A ladder of bounds on the lowest ¹A₁, ³A₁ and ³B₂ levels of LiH₂³⁺ (isosceles triangle with apex angle 90°, R = 1.25 bohr)

Two electrons move in the continuum around fixed nuclei: H(1) and H(2) are each a distance R from Li, at an angle of 90°, where R = 1.25. In atomic units Ĥ = h₁ + h₂ + 1/r₁₂, with h = −∇²/2 − 1/r_H(1) − 3/r_Li − 1/r_H(2). Energies omit the nuclear repulsion, 2·3/1.25 + 1/1.768 ≈ 5.366. The point group is C2v, with H(1) at (0, 0.88, −0.53), Li at (0, 0, 0.35) and H(2) at (0, −0.88, −0.53). In each of the sectors ¹A₁ (totally symmetric), ³A₁ and ³B₂ (transforming like y), the levels are E₀ ≤ E₁ ≤ …, with each multiplet counted once. Enclose E₀.

Bounds are rounded outwards (lower ones and ρ down, upper ones up). Percentage gaps come from the printed numbers.

The simplest bound unites the centres. With the hydrogen-like g_A = −∇²/2 − 5/r_A, h = (1/5)g_H(1) + (3/5)g_Li + (1/5)g_H(2), so dropping the repulsion and filling each g's shells gives at least −25 for singlets (1s²) and −15.625 for triplets (1s 2s). The states of h below −0.97 are counted by the eigenvalues above 1 of its Birman–Schwinger kernel. Expanding that in 1518 Sturmians, with a bound on the rest, shows that eigenvalue number 15 is at most 0.921, so there are only 14: 7×a₁ + 3×b₂ + 3×b₁ + a₂. Gaussian orbitals |i⟩ approximate those, and 4×b₂ + 7×a₁ + 3×b₁ + a₂ more, marked °, allow for correlation. Bounds on their residuals prove h ≥ Σ eᵢ|i⟩⟨i| − 0.97(1 − P), where P projects on all 29. These are the main ones used below, with their radius about the centre of charge, their mean inverse distance from each kind of centre (which shows where they sit) and their e:

orbital | √⟨r²⟩ | ⟨1/r_H(1)⟩ | ⟨1/r_Li⟩ | e
1a₁ | 0.655 | 0.83 | 2.98 | −6.123
2a₁ | 1.28 | 1.04 | 1.02 | −2.937
1b₂ | 1.35 | 1.01 | 0.89 | −2.779
3a₁ | 1.9 | 0.52 | 0.88 | −2.085
2b₂ | 2.1 | 0.63 | 0.62 | −1.493
4a₁ | 2.3 | 0.58 | 0.52 | −1.431
5a₁ | 2.5 | 0.51 | 0.54 | −1.334
3b₂ | 3.0 | 0.45 | 0.45 | −1.254
4b₂° | 2.1 | 0.77 | 0.79 | −0.630

¹A₁ has 14·15/2 (a₁⊗a₁) + 7·8/2 (b₂⊗b₂) + 6·7/2 (b₁⊗b₁) + 2·3/2 (a₂⊗a₂) = 157 configurations. ³A₁ has 14·13/2 (a₁⊗a₁) + 7·6/2 (b₂⊗b₂) + 6·5/2 (b₁⊗b₁) + 2·1/2 (a₂⊗a₂) = 128 configurations. ³B₂ has 14·7 (a₁⊗b₂) + 6·2 (b₁⊗a₂) = 110 configurations. Without repulsion a configuration has its bare energy, the sum of its e. A state with an electron outside P is only known to lie above −6.123 − 0.97 = −7.093, a ceiling on every bound from these orbitals. Bazley's projection restores part of the repulsion: by Cauchy–Schwarz, 1/r₁₂ is at least the operator that is (Q r₁₂ Q)⁻¹ on a set Q of configurations and 0 elsewhere, so that replacement lowers every level.

Alone in Q, a configuration is lifted by 1/⟨r₁₂⟩, which is less than its true ⟨1/r₁₂⟩, while the others stay at their bare energies. The lowest few are:

sector | configuration | bare | ⟨r₁₂⟩ | bare + 1/⟨r₁₂⟩ | ⟨1/r₁₂⟩
¹A₁ | (1a₁)² | −6.123 − 6.123 = −12.246 | 0.7340 | −10.88 | 1.86
¹A₁ | 1a₁ 2a₁ | −6.123 − 2.937 = −9.060 | 1.362 | −8.33 | 1.01
¹A₁ | 1a₁ 3a₁ | −6.123 − 2.085 = −8.208 | 1.665 | −7.61 | 0.840
¹A₁ | 1a₁ 4a₁ | −6.123 − 1.431 = −7.554 | 2.339 | −7.13 | 0.529
³A₁ | 1a₁ 2a₁ | −6.123 − 2.937 = −9.060 | 1.488 | −8.39 | 0.780
³A₁ | 1a₁ 3a₁ | −6.123 − 2.085 = −8.208 | 1.723 | −7.63 | 0.688
³A₁ | 1a₁ 4a₁ | −6.123 − 1.431 = −7.554 | 2.347 | −7.13 | 0.507
³A₁ | 1a₁ 5a₁ | −6.123 − 1.334 = −7.457 | 2.439 | −7.05 | 0.500
³B₂ | 1a₁ 1b₂ | −6.123 − 2.779 = −8.902 | 1.477 | −8.22 | 0.789
³B₂ | 1a₁ 2b₂ | −6.123 − 1.493 = −7.616 | 2.028 | −7.12 | 0.588
³B₂ | 1a₁ 3b₂ | −6.123 − 1.254 = −7.377 | 2.923 | −7.03 | 0.423
³B₂ | 1a₁ 4b₂° | −6.123 − 0.630 = −6.753 | 1.935 | −6.24 | 0.710

With Q made of all configurations of the lowest orbitals (16 s in all), each sector's first two levels are bounded as follows:

orbitals | size of Q in ¹A₁ | E₀ ≥ | E₁ ≥ | size of Q in ³A₁ | E₀ ≥ | E₁ ≥ | size of Q in ³B₂ | E₀ ≥ | E₁ ≥
1 | 1 | −10.884 | −9.060 | 0 | −9.060 | −8.208 | 0 | −8.902 | −7.616
2 | 3 | −10.851 | −8.291 | 1 | −8.388 | −8.208 | 0 | −8.902 | −7.616
3 | 4 | −10.847 | −8.286 | 1 | −8.388 | −8.208 | 2 | −8.223 | −7.616
4 | 5 | −10.844 | −8.285 | 1 | −8.388 | −8.208 | 2 | −8.223 | −7.616
6 | 10 | −10.818 | −8.282 | 4 | −8.382 | −7.621 | 6 | −8.214 | −7.377
9 | 20 | −10.814 | −8.263 | 11 | −8.370 | −7.621 | 11 | −8.212 | −7.377
14 | 41 | −10.801 | −8.253 | 27 | −8.364 | −7.603 | 24 | −8.197 | −7.117
21 | 83 | −10.768 | −8.220 | 62 | −8.345 | −7.590 | 58 | −8.175 | −7.095
29 | 157 | −10.642 | −8.163 | 128 | −8.322 | −7.568 | 110 | −8.156 | ceiling

For a normalized ψ of K symmetrized correlated Gaussians, λ = ⟨Ĥ⟩ is an upper bound and r = (Ĥ − λ)ψ is the residual. If λ < ρ ≤ E₁, then (Ĥ − E₀)(Ĥ − ρ) ≥ 0, which gives Temple's E₀ ≥ λ − ‖r‖²/(ρ − λ). Even with half its kinetic energy, h is certified to stay above −11.1. So with T the electrons' kinetic energy and any s > 0, Ĥ + c ≥ (T + s)/2 for c = 22.2 + s/2. Dividing the product by Ĥ + c discounts the residual's short wavelengths, and gives the weighted bound E₀ ≥ λ − μ(ρ + c)/(ρ − λ) for a certified μ ≥ 2⟨r|(T + s)⁻¹|r⟩. Both norms are rounded up far enough to cover the rounding of λ.

¹A₁ has ρ = −8.163, s = 5 and c = 24.7:

K | λ | ‖r‖² | μ | Temple's bound | weighted bound | seconds
2 | −10.333 | 35.6 | 0.406 | −26.8 | −13.428 | 0.1
4 | −10.476 | 22.9 | 0.124 | −20.38 | −11.363 | 0.3
8 | −10.523 | 13.0 | 0.0291 | −16.04 | −10.727 | 0.7
16 | −10.5347 | 7.68 | 0.00564 | −13.78 | −10.5741 | 1.3
32 | −10.53666 | 2.87 | 0.000549 | −11.75 | −10.54049 | 3.0
64 | −10.536858 | 1.12 | 4.77×10⁻⁵ | −11.009 | −10.537191 | 8.1
128 | −10.5368740 | 0.404 | 4.36×10⁻⁶ | −10.708 | −10.5369044 | 25

In the last row ρ − λ = 2.3738740, so the weighted bound subtracts 4.36×10⁻⁶·16.537/2.3738740 ≤ 0.0000304.

³A₁ has ρ = −7.568, s = 5 and c = 24.7:

K | λ | ‖r‖² | μ | Temple's bound | weighted bound | seconds
4 | −8.199 | 18.1 | 0.135 | −36.9 | −11.865 | 0.3
8 | −8.281 | 13.4 | 0.0582 | −27.1 | −9.680 | 0.5
16 | −8.306 | 6.42 | 0.0118 | −17.01 | −8.580 | 1.2
32 | −8.3116 | 2.58 | 0.00200 | −11.79 | −8.3577 | 2.6
64 | −8.31244 | 1.26 | 0.000217 | −10.01 | −8.31744 | 7.2
128 | −8.312520 | 0.500 | 2.90×10⁻⁵ | −8.985 | −8.313188 | 22
256 | −8.3125301 | 0.245 | 4.00×10⁻⁶ | −8.642 | −8.3126222 | 86

In the last row ρ − λ = 0.7445301, so the weighted bound subtracts 4.00×10⁻⁶·17.132/0.7445301 ≤ 0.0000921.

³B₂ has ρ = −7.093, s = 5 and c = 24.7:

K | λ | ‖r‖² | μ | Temple's bound | weighted bound | seconds
4 | −8.068 | 16.2 | 0.120 | −24.7 | −10.236 | 0.3
8 | −8.126 | 10.6 | 0.0388 | −18.4 | −8.788 | 0.7
16 | −8.142 | 4.98 | 0.00889 | −12.89 | −8.292 | 1.5
32 | −8.1461 | 2.23 | 0.00120 | −10.27 | −8.1662 | 3.1
64 | −8.14660 | 0.964 | 0.000150 | −9.062 | −8.14911 | 8.1
128 | −8.146653 | 0.308 | 2.24×10⁻⁵ | −8.439 | −8.147028 | 22
256 | −8.1466608 | 0.233 | 3.39×10⁻⁶ | −8.368 | −8.1467175 | 88

In the last row ρ − λ = 1.0536608, so the weighted bound subtracts 3.39×10⁻⁶·17.607/1.0536608 ≤ 0.0000567.

Here are the lower bounds together. In brackets is each one's gap to the best upper bound, relative to the ionization energy (the ion's ground energy, from a separate trial function, less this level's upper bound: −6.122 + 10.536 = 4.414 for ¹A₁, −6.122 + 8.312 = 2.190 for ³A₁, −6.122 + 8.146 = 2.024 for ³B₂).

method | ¹A₁ | ³A₁ | ³B₂
united centres | −25 (328%) | −15.625 (334%) | −15.625 (369%)
bare | −12.246 (39%) | −9.060 (34%) | −8.902 (37%)
Bazley, one configuration | −10.884 (7.9%) | −8.388 (3.4%) | −8.226 (3.9%)
Bazley, 29 orbitals | −10.642 (2.4%) | −8.322 (0.43%) | −8.156 (0.46%)
Temple | −10.708 (3.9%) | −8.642 (15%) | −8.368 (11%)
weighted | −10.5369044 (0.00069%) | −8.3126222 (0.0042%) | −8.1467175 (0.0028%)
E₀ ∈ | [−10.5369044, −10.5368740] | [−8.3126222, −8.3125301] | [−8.1467175, −8.1466608]

³A₁ − ¹A₁ is in [2.2242518, 2.2243743], and the first row whose bound on ³A₁ proves that order is "bare". ³B₂ − ¹A₁ is in [2.3901565, 2.3902436], and the first row whose bound on ³B₂ proves that order is "bare". Adding at least 5.365 for the centres puts ¹A₁ above −5.172, at least 2.050 above separated ground-state Li⁺ + H⁺ + H⁺ (at most −(3 − 5/16)² ≤ −7.222, by a screened 1s² trial function). Adding at least 5.365 for the centres puts ³A₁ above −2.948, at least 2.052 above separated ground-state Li²⁺ + H + H⁺ (−9/2 − 1/2 = −5). The lowest triplet is ³A₁, as the same methods give ³B₂ ≥ −8.1467175, ³B₁ ≥ −7.740 and at least −7.093 in every other sector. The last trial functions have these means, which are not bounds (Σ runs over the electrons, and equivalent centres are averaged):

state | kinetic energy | r₁₂ | 1/r₁₂ | Σ1/r_H(1) | Σ1/r_Li
¹A₁ | 7.244 | 0.865 | 1.555 | 1.675 | 5.329
³A₁ | 6.243 | 1.62 | 0.712 | 1.814 | 3.880
³B₂ | 5.922 | 1.62 | 0.718 | 1.801 | 3.729